Ground-state bootstrap of a loop of four Josephson junctions

Superconducting islands 1, 2 and 3 and the ground, 0, are joined by the junctions 1–2, 1–3 (flux phase π), 2–0 and 3–0 (two pairs at a time). A junction of the default area, 1, has capacitance C and Josephson energy 6, in units of e²/2C. H = 4nᵀc⁻¹n + V, where c is the capacitance matrix in units of C, nⱼ = −i ∂/∂φⱼ counts Cooper pairs, with no cut-off, and
  V = −6 cos φ₂ + 6 cos(φ₁ − φ₃) − 6 cos(φ₁ − φ₂) − 6 cos 2φ₃.
Bound the ground energy E₀ on both sides.

Bounds, including derived ones, are rounded outwards (lower ones down, upper ones up). Gaps and growth factors come from the printed numbers.

Here c = [2, −1, −1; −1, 2, 0; −1, 0, 2], so the charging energy is 4n₁² + 4n₁n₂ + 4n₁n₃ + 3n₂² + 2n₂n₃ + 3n₃². The ground state is invariant under (φ₁, φ₂, φ₃) → (−φ₁, −φ₂, −φ₃). For an angle θ, write i[H, θ] = 2κm with [θ, m] = i, and V′ = i[m, V]. The stationarity of m sin tθ is the recursion 2κt⟨m cos tθ m⟩ = ⟨V′ sin tθ⟩ − ½κt³⟨cos tθ⟩. For instance, at t = 1:
  θ = φ₁ − φ₃: κ = 3, m = (2n₁ + n₂ − n₃)/3, V′ = 2 sin φ₂ − 6 sin(φ₁ − φ₃) + 2 sin(φ₁ − φ₂) − 4 sin 2φ₃
    ⟨m cos θ m⟩ = (−6 + 4⟨cos(φ₁ + φ₃)⟩ − 3⟨cos(φ₁ − φ₃)⟩ + 2⟨cos(φ₂ − φ₃)⟩ − 2⟨cos(φ₁ + φ₂ − φ₃)⟩ + 2⟨cos(φ₁ − φ₂ − φ₃)⟩ + 6⟨cos(2φ₁ − 2φ₃)⟩ − 2⟨cos(2φ₁ − φ₂ − φ₃)⟩ − 4⟨cos(φ₁ − 3φ₃)⟩)/12
  θ = φ₁ − φ₂: κ = 3, m = (2n₁ − n₂ + n₃)/3, V′ = −2 sin φ₂ − 2 sin(φ₁ − φ₃) + 6 sin(φ₁ − φ₂) + 4 sin 2φ₃
    ⟨m cos θ m⟩ = (6 + 2⟨cos φ₁⟩ − 3⟨cos(φ₁ − φ₂)⟩ − 2⟨cos(φ₂ − φ₃)⟩ − 2⟨cos(φ₁ − 2φ₂)⟩ + 2⟨cos(2φ₁ − φ₂ − φ₃)⟩ − 6⟨cos(2φ₁ − 2φ₂)⟩ − 4⟨cos(φ₁ − φ₂ + 2φ₃)⟩ + 4⟨cos(φ₁ − φ₂ − 2φ₃)⟩)/12

For a real periodic F, H is the local energy ε = (H exp F)/exp F plus a positive form in the operators ∂ⱼ − ∂ⱼF. Take
  F = 0.8 cos φ₂ − 0.8 cos(φ₁ − φ₃) + 0.8 cos(φ₁ − φ₂) + 0.3 cos 2φ₃
  ∂₁F = 0.8 sin(φ₁ − φ₃) − 0.8 sin(φ₁ − φ₂)
  ∂₂F = −0.8 sin φ₂ + 0.8 sin(φ₁ − φ₂)
  ∂₃F = −0.8 sin(φ₁ − φ₃) − 0.6 sin 2φ₃
  ε = −3.42 − 0.64 cos φ₁ − 3.6 cos φ₂ + 0.48 cos(φ₁ + φ₃) + 3.6 cos(φ₁ − φ₃) − 3.6 cos(φ₁ − φ₂) + 0.96 cos 2φ₂ + 0.64 cos(φ₂ − φ₃) − 2.4 cos 2φ₃ − 0.64 cos(φ₁ + φ₂ − φ₃) + 0.64 cos(φ₁ − φ₂ − φ₃) + 0.64 cos(φ₁ − 2φ₂) + 0.48 cos(φ₂ + 2φ₃) − 0.48 cos(φ₂ − 2φ₃) + 0.96 cos(2φ₁ − 2φ₃) − 0.64 cos(2φ₁ − φ₂ − φ₃) + 0.96 cos(2φ₁ − 2φ₂) − 0.48 cos(φ₁ − 3φ₃) + 0.48 cos(φ₁ − φ₂ + 2φ₃) − 0.48 cos(φ₁ − φ₂ − 2φ₃) + 0.54 cos 4φ₃
A sum of squares proves ε ≥ −13.9, so E₀ ≥ −13.9.

At level L, an operator O combines products of up to L of V's exponentials, and of up to L − 1 with one nⱼ. Every state has ⟨O†O⟩ ≥ 0, and the ground state is stationary and has ⟨O†[H, O]⟩ ≥ 0 too. The least and greatest ⟨H⟩ that they allow bound E₀, by exactly checked semidefinite duals. The gap is from the lower bound to the best trial energy, relative to the zero-point energy, E₀ − min V ≈ 11.9.

L | operators | lower, from ⟨O†O⟩ alone | lower | upper | gap | seconds
1 | 12 | −13.75 | −13.26 | none | 0.10 | 0.07
2 | 68 | −12.144 | −12.098 | −3.40 | 0.0039 | 9

Trial states give E₀ ≤ −9.74 (a product state) and E₀ ≤ −12.051 (all |nⱼ| ≤ 9). With constraints left out at level 2:

restriction | lower | distance from the best trial energy grows by
no exponential multiplies an nⱼ | −12.32 | ×5.7
only multiples of one term's angle | −12.20 | ×3.2
no new operator uses 2φ₃ | −12.34 | ×6.1

The constraints bound other means too. The last two columns are uncertified.

mean of | certified at level 2, with ⟨H⟩ ≤ the trial energy | an optimum of ⟨O†O⟩ ≥ 0 at level 1 | product state
cos(φ₁ − φ₂) | [0.773, 0.792] | 0.79 | 0.63
cos(φ₁ − φ₃) | [−0.792, −0.773] | −0.79 | −0.66
cos φ₂ | [0.773, 0.792] | 0.79 | 0.81
cos 2φ₃ | [0.499, 0.541] | 0.57 | 0.55

O = 0.5 sin φ₂ − sin(φ₁ − φ₃) + 0.5 sin(φ₁ − φ₂) has zero mean, ⟨O[H, O]⟩ ≤ 4.096 and ⟨O²⟩ ≥ 0.613, so E₁ − E₀ ≤ 6.682 (diagonalization gives 5.847). Second-order perturbation theory gives −19.50, which is provably too low. The harmonic approximation min V + ½Σω, with min V ≈ −24 and ω ≈ 6.93, 6.93, 12.49, gives −10.825, which is provably too high.